The 6hγ level of SH¹⁶⁺ at R = 1.5 bohr

An electron in ℝ³ has H = −½Δ − 16/r_A − 1/r_B in atomic units, with A and B fixed 1.5 apart. In ξ = (r_A+r_B)/1.5 and η = (r_B−r_A)/1.5, 6hγ has axial angular momentum m = 4, no node in ξ and one node in η. We enclose the 6hγ eigenvalue E.

Bounds are rounded outwards (lower ones down, upper ones up). Gaps and percentages come from the printed numbers, unless stated otherwise.

At R = 0 the level is the 6h state of charge 17, at −289/72. 5gγ and 6hγ never cross, so at large R they end at −128/25 (n = 5 on A) and −32/9 (n = 6 on A), 6hγ with parabolic numbers n₁ = 0, n₂ = 1. The united-atom series −289/72 + (1156/57915)R² estimates −3.9690, without proof.

With E = −(8/9)p², 2r_Ar_B(H−E) splits into
X = −∂(ξ²−1)∂ + 16/(ξ²−1) + p²(ξ²−1) − 25.5ξ on ξ > 1 and Y = −∂(1−η²)∂ + 16/(1−η²) + p²(1−η²) − 22.5η on |η| < 1.
Let α be X's lowest eigenvalue, and β Y's second. Both grow with p, and they cancel at the p of 6hγ. So any p and λ with α ≥ λ ≥ −β prove E ≥ −(8/9)p², and the reverse inequalities prove the reverse.

For a lower bound take p = 2.13 and λ = −31.5, and put ν = 25.5/2p = 425/71 and x = 4.26(ξ−1). Expand in Laguerre functions, f = x² e^(−x/2) Σ cₖLₖ⁽⁴⁾(x), whose squared norms go as the binomials C(k+4,4). X is the diagonal 8.52(k+5/2) − ν(ν−1) − 25.5, plus D†D with D = x d/dx + x/2 − 354/71, minus 34.08/(x+8.52). D†D is a sum of squares that link neighbouring k. The last term is −4 plus more squares, since f²x/(x+8.52) is the minimum of (f−d)² + xd²/8.52 over a second series d with coefficients dₖ. Dropping the squares that reach k ≥ 3 can only lower X + 31.5. It leaves a diagonal tail ≥ 19.0 and this form, exact in the proof and rounded here:
−6.545c₀² + 9.874c₁² + 157.4c₂² + (2.986c₀ + 5c₁)² + 5(1.986c₁ + 6c₂)² + 4(c₀ − d₀)² + 20(c₁ − d₁)² + 60(c₂ − d₂)² + 2.347(d₀ − d₁)² + 14.08(d₁ − d₂)².
Gaussian elimination, here and below on the exact form, gives the pivots 6.35 (d₀), 3.85 (c₀), 35.0 (d₁), 10.9 (c₁), 65.4 (d₂), 58.7 (c₂). Each negative one counts an eigenvalue under λ, and with no negative pivot, α ≥ −31.5.

On series Σ (2l+1)uₗPₗ⁽⁴⁾(η) of associated Legendre functions, Y − 31.5 has the form Σ C(l+4,8)[(2l+1)(l²+l−54)uₗ² + 22.5(l+5)(uₗ−uₗ₊₁)² + 4.5369(l+5)(l+6)(uₗ−uₗ₊₂)²/(2l+3)]. Dropping the squares that reach l ≥ 9 leaves a tail ≥ 36 and this symmetric 5×5 band matrix:
l | diagonal | to l+1 | to l+2 | pivot
4 | −66.38 | −202.5 | −37.12 | −66.4
5 | 197.0 | −2025 | −345.5 | 815
6 | 7976 | −11138 | −1797 | 3511
7 | 60983 | −44550 | – | 20178
8 | 197817 | – | – | 69689
With one negative pivot, β ≥ 31.5 and E ≥ −(8/9)(2.13)² ≥ −4.04.

For an upper bound keep every square, but set the coefficients with k ≥ 3 or l ≥ 9 to zero, which can only raise α and β. At p = 2.1, λ = −32.2 and ν = 85/14, X + 32.2 gives
−7.091c₀² + 6.546c₁² + 145.6c₂² + (3.071c₀ + 5c₁)² + 5(2.071c₁ + 6c₂)² + 15(1.071c₂)² + 4(c₀ − d₀)² + 20(c₁ − d₁)² + 60(c₂ − d₂)² + 2.381(d₀ − d₁)² + 14.29(d₁ − d₂)² + 50d₂²,
which is about −52 at (d₀, c₀, d₁, c₁, d₂, c₂) = (10, 17, −2, −5, 0, 1), so α < −32.2. Y − 32.2 gives Σ C(l+4,8)[(2l+1)(l²+l−54.7)uₗ² + 22.5(l+5)(uₗ−uₗ₊₁)² + 4.41(l+5)(l+6)(uₗ−uₗ₊₂)²/(2l+3)]:
l | diagonal | to l+1 | to l+2 | pivot
4 | −73.72 | −202.5 | −36.08 | −73.7
5 | 118.0 | −2025 | −335.8 | 674
6 | 7515 | −11138 | −1746 | 2032
7 | 65918 | −44550 | – | −6245
8 | 357574 | – | – | 839508
With 2 negative pivots, β < 32.2 and E < −3.92.

Keeping N Laguerre and L Legendre terms, and tuning p, gives these bounds on E. The spreads are the distances between the two bounds on α, and on β, at the true p.
N | L | α spread | β spread | lower | upper | gap/(−E) | time
0 | 0 | – | – | −9.71 | none | – | 6 ms
2 | 3 | 1 | 9 | −4.96 | −3.79 | 30% | 6 ms
3 | 5 | 0.03 | 0.3 | −3.998 | −3.962 | 0.91% | 7 ms
3 | 7 | 0.03 | 0.0007 | −3.9664 | −3.9636 | 0.071% | 8 ms
4 | 7 | 4×10⁻⁷ | 0.0007 | −3.964740 | −3.964672 | 0.0017% | 7 ms
4 | 9 | 4×10⁻⁷ | 4×10⁻⁷ | −3.964674306 | −3.964674223 | 2.1×10⁻⁶% | 6 ms
The first row, with no squares, solves 10p + 12.75/p − 162.5625/p² = 22. With long cuts but one whole group of squares omitted, the bound is −7.24 without 22.5(1−η) (83% too low), −4.47 without D†D (13% too low), −4.40 without p²(1−η²) (11% too low) and −4.16 without the differences of the dₖ (4.9% too low). The estimate −3.9690 was 0.11% too low.

Uncertified, the eigenfunctions of X and Y for 6hγ have ⟨ξ⟩ = 2.904, ⟨ξ²⟩ = 8.987, ⟨η⟩ = 0.147 and ⟨η²⟩ = 0.206. So ⟨1/r_A⟩ = (4/3)(2.904 + 0.147)/(8.987 − 0.206) = 0.463, ⟨1/r_B⟩ = (4/3)(2.904 − 0.147)/(8.987 − 0.206) = 0.419. Their unrounded values give ⟨−½Δ⟩ = 3.87 and, by the virial theorem, dE/dR = 0.064.

Going through the components of 6h up to m = 4, cuts that reach a gap of 0.01% before rounding give:
level | ξ, η nodes | p | N | L | E
6hσ | 0, 5 | 2.1 | 6 | 11 | [−4.1074, −4.1071]
6hπ | 0, 4 | 2.1 | 5 | 10 | [−4.0853, −4.0849]
6hδ | 0, 3 | 2.1 | 5 | 9 | [−4.0446, −4.0443]
6hφ | 0, 2 | 2.1 | 4 | 8 | [−4.0026, −4.0023]
6hγ | 0, 1 | 2.1 | 4 | 7 | [−3.9648, −3.9646]
This proves 6hσ < 6hπ < 6hδ < 6hφ < 6hγ.